A characteristic polynomial for two electrons on a triangular prism

The bonds ⟨ij⟩ are 1–2, 1–3, 1–4, 2–3, 2–5, 3–6, 4–5, 4–6, 5–6. An up and a down electron hop with amplitude −t, and have energy U on the same site and V on bonded sites. Enclose the lowest eigenvalue E₀ for
  (a) t = 1 on 1–4, 2–5, 3–6 and 2 elsewhere; U = 3; V = −2
  (b) t = 2 on 1–4, 2–5, 3–6 and 3 elsewhere; U = 8; V = 1
  (c) t = 1; U = 8; V = −2

Bounds are rounded outwards (lower ones down, upper ones up). Percentages come from the rounded numbers as printed.

(a) Let ψ depend on the particles' sites, in the order named. No off-diagonal element is positive, so by Perron–Frobenius some ground state is nonnegative and has every symmetry. Up to the site permutations (1 5 3 4 2 6) and (1 2)(4 5), and exchanging the electrons, the amplitudes (with their weights) are ψ₁ on [1,1] (6), ψ₂ on [1,2] (12), ψ₃ on [1,4] (6), ψ₄ on [1,5] (12). The weight w counts the configurations that share an amplitude. H is symmetric for the squared norm Σ wψ², and ⟨H⟩ = Σ wψ(Hψ)/Σ wψ². On the amplitudes, H acts as
  (Hψ)₁ = 3ψ₁ − 8ψ₂ − 2ψ₃
  (Hψ)₂ = −4ψ₁ − 6ψ₂ − 2ψ₄
  (Hψ)₃ = −2ψ₁ − 2ψ₃ − 8ψ₄
  (Hψ)₄ = −2ψ₂ − 4ψ₃ − 4ψ₄
The sums of the principal minors, size by size, are 3 − 6 − 2 − 4 = −9; −50 − 10 − 12 + 12 + 20 − 24 = −64; 124 + 188 − 56 + 152 = 408; 888. So q(x) = det(x − H) = x⁴ + 9x³ − 64x² − 408x + 888.

Expand about a whole number just below the spectrum: q(−11 + u) = u⁴ − 35u³ + 365u² − 1057u + 294. The roots u are real because H is Hermitian, and positive because the signs alternate. With cₖ the coefficient of uᵏ, Σ 1/u = −c₁/c₀ and Σ 1/u² = (c₁² − 2c₀c₂)/c₀², and each sum exceeds the term of the lowest root. Σ 1/u = 151/42 gives E₀ ≥ −10.7219 (Newton's step), and Σ 1/u² = (1057² − 2·294·365)/294² gives E₀ ≥ −11 + 294/√902629 ≥ −10.6906. The quotient of the sums is a weighted mean of the roots, so E₀ ≤ −11 + 1057·294/902629 ≤ −10.6557. The trial state ψ = (5, 7, 7, 6) has Hψ = (−55, −74, −72, −66) and ⟨H⟩ = (−1650 − 6216 − 3024 − 4752)/(150 + 588 + 294 + 432) = −2607/244 ≤ −10.6844.

Hence −10.6906 ≤ E₀ ≤ −10.6844, a gap of 0.071% of the trial energy's depth below the best unsymmetrized configuration (at −2). Numerically (uncertified) E₀ ≈ −10.68956, so the upper bound has 83% of the slack.

(b) Now
  (Hψ)₁ = 8ψ₁ − 12ψ₂ − 4ψ₃
  (Hψ)₂ = −6ψ₁ − 5ψ₂ − 4ψ₄
  (Hψ)₃ = −4ψ₁ + ψ₃ − 12ψ₄
  (Hψ)₄ = −4ψ₂ − 6ψ₃ − 6ψ₄
The minors add to 8 − 5 + 1 − 6 = −2; −112 − 8 − 48 − 5 + 14 − 78 = −237; −32 + 544 − 528 + 374 = 358; 6080. So q(x) = x⁴ + 2x³ − 237x² − 358x + 6080.

Now q(−15 + u) = u⁴ − 58u³ + 1023u² − 5398u + 2000. Σ 1/u = 2699/1000 gives E₀ ≥ −14.6295, and Σ 1/u² = (5398² − 2·2000·1023)/2000² gives E₀ ≥ −15 + 2000/√25046404 ≥ −14.6004. Their quotient gives E₀ ≤ −15 + 5398·2000/25046404 ≤ −14.5689. The trial state ψ = (5, 7, 8, 9) has Hψ = (−76, −101, −120, −130) and ⟨H⟩ = (−2280 − 8484 − 5760 − 14040)/(150 + 588 + 384 + 972) = −5094/349 ≤ −14.5959.

Hence −14.6004 ≤ E₀ ≤ −14.5959, a gap of 0.031% of the trial energy's depth below the best unsymmetrized configuration (at 0). Numerically E₀ ≈ −14.59983, so the upper bound has 87% of the slack.

(c) Now
  (Hψ)₁ = 8ψ₁ − 4ψ₂ − 2ψ₃
  (Hψ)₂ = −2ψ₁ − 4ψ₂ − 2ψ₄
  (Hψ)₃ = −2ψ₁ − 2ψ₃ − 4ψ₄
  (Hψ)₄ = −2ψ₂ − 2ψ₃ − 2ψ₄
The minors add to 8 − 4 − 2 − 2 = 0; −40 − 20 − 16 + 8 + 4 − 4 = −68; 96 + 48 − 24 + 24 = 144; 144. So q(x) = x⁴ − 68x² − 144x + 144.

Now q(−7 + u) = u⁴ − 28u³ + 226u² − 564u + 221. Σ 1/u = 564/221 gives E₀ ≥ −6.6082, and Σ 1/u² = (564² − 2·221·226)/221² gives E₀ ≥ −7 + 221/√218204 ≥ −6.5269. Their quotient gives E₀ ≤ −7 + 564·221/218204 ≤ −6.4287. The trial state ψ = (3, 7, 7, 6) has Hψ = (−18, −46, −44, −40) and ⟨H⟩ = (−324 − 3864 − 1848 − 2880)/(54 + 588 + 294 + 432) = −743/114 ≤ −6.5175.

Hence −6.5269 ≤ E₀ ≤ −6.5175, a gap of 0.21% of the trial energy's depth below the best unsymmetrized configuration (at −2). Numerically E₀ ≈ −6.52189, so the lower bound has 53% of the slack.